Temple and Schur bounds for Fe₃ as a sulfide-bridged linear trimer

Sites 1, 2 are Fe³⁺ (s = 5/2); site 3 is Fe²⁺ (s = 2). H = Σ J Sᵢ·Sⱼ over 3 bonds (model values, cm⁻¹):
J = 300 on 1–2
J = 250 on 2–3
J = 100 on 1–3
Bound E(S), the lowest energy of total spin S, and find the ground state's spin.

Bounds are rounded outwards (lower ones down, upper ones up), and the squared elements w and the terms of Schur's sum are rounded up. Errors and differences come from the printed numbers.

With S(…) summing spins, H is H₀ = 100 S₁·S₃ + 300 S(1,3)·S₂ plus V = −50 S₂·S₃. If S(1,3) has spin a, H₀ has Kambe's levels ε = −100 a(a+1) + 150 S(S+1) − 2050. Also −50 S₂·S₃ ≥ −50×(5/2)×2 = −250.

By Weyl, a sector's nth level is at least its nth ε − 250; ρ is this bound for n = 2. Its first Kambe state has ⟨H⟩ = η ≥ E, where each bond of V adds J × projection factors × the dot product of the groups it joins. V's squared elements w to other states follow from 6j symbols, and only nonzero ones are listed. Temple gives E ≥ η − Σw/(ρ − η) if η < ρ. The Schur complement gives E ≥ L if L < ρ and Σ w/(ε − 250 − L) ≤ η − L.

S = 2, 5 multiplets: a = 9/2 at ε = −3625, 7/2 at −2725, 5/2 at −2025, 3/2 at −1525, …
  η = −3625 − 50×(4/9)×(−55/4) = −29875/9, between −3319.445 and −3319.444, and ρ = −2975.
  To a = 7/2 at −2725: w = 50²×125/81 < 3859
  Temple: E ≥ −3319.445 − 3859/344.444 ≥ −3330.65.
  Schur: L = −3330.31 works, as 3859/355.31 ≤ 10.861 ≤ 10.865.

S = 1, 3 multiplets: a = 7/2 at ε = −3325, 5/2 at −2625, 3/2 at −2125.
  η = −3325 − 50×(26/63)×(−45/4) = −21650/7, between −3092.858 and −3092.857, and ρ = −2875.
  To a = 5/2 at −2625: w = 50²×90/49 < 4592
  Temple: E ≥ −3092.858 − 4592/217.857 ≥ −3113.94.
  Schur: L = −3112.22 works, as 4592/237.22 ≤ 19.358 ≤ 19.362.

S = 0, 1 multiplet: a = 5/2 at ε = −2925.
  η = −2925 − 50×(12/35)×(−35/4) = −2775, which is E.

Diagonalization certifies −3324.3824 ≤ E(2) ≤ −3324.3823. Errors from that upper end, relative to η − E ≈ −3319.444 + 3324.3823 = 4.9383, with Schur and Ritz keeping the lowest Kambe states exactly:
  Weyl: ≥ −3875 (11150%)
  Temple: ≥ −3330.65 (127%)
  1 state: ≥ −3330.31 (120%), ≤ −3319.444 (100%)
  2 states: ≥ −3324.401 (0.38%), ≤ −3324.326 (1.1%)
  3 states: ≥ −3324.3825 (<0.01%), ≤ −3324.3818 (0.010%)

For other spins Weyl gives E(3) ≥ −2975 from a = 9/2, E(4) ≥ −1775 from a = 9/2, E(5) ≥ −275 from a = 9/2, and no less for the rest. So S = 2 is lowest, by between −3112.22 + 3324.3823 = 212.1623 and −3092.857 + 3324.3824 = 231.5254 cm⁻¹.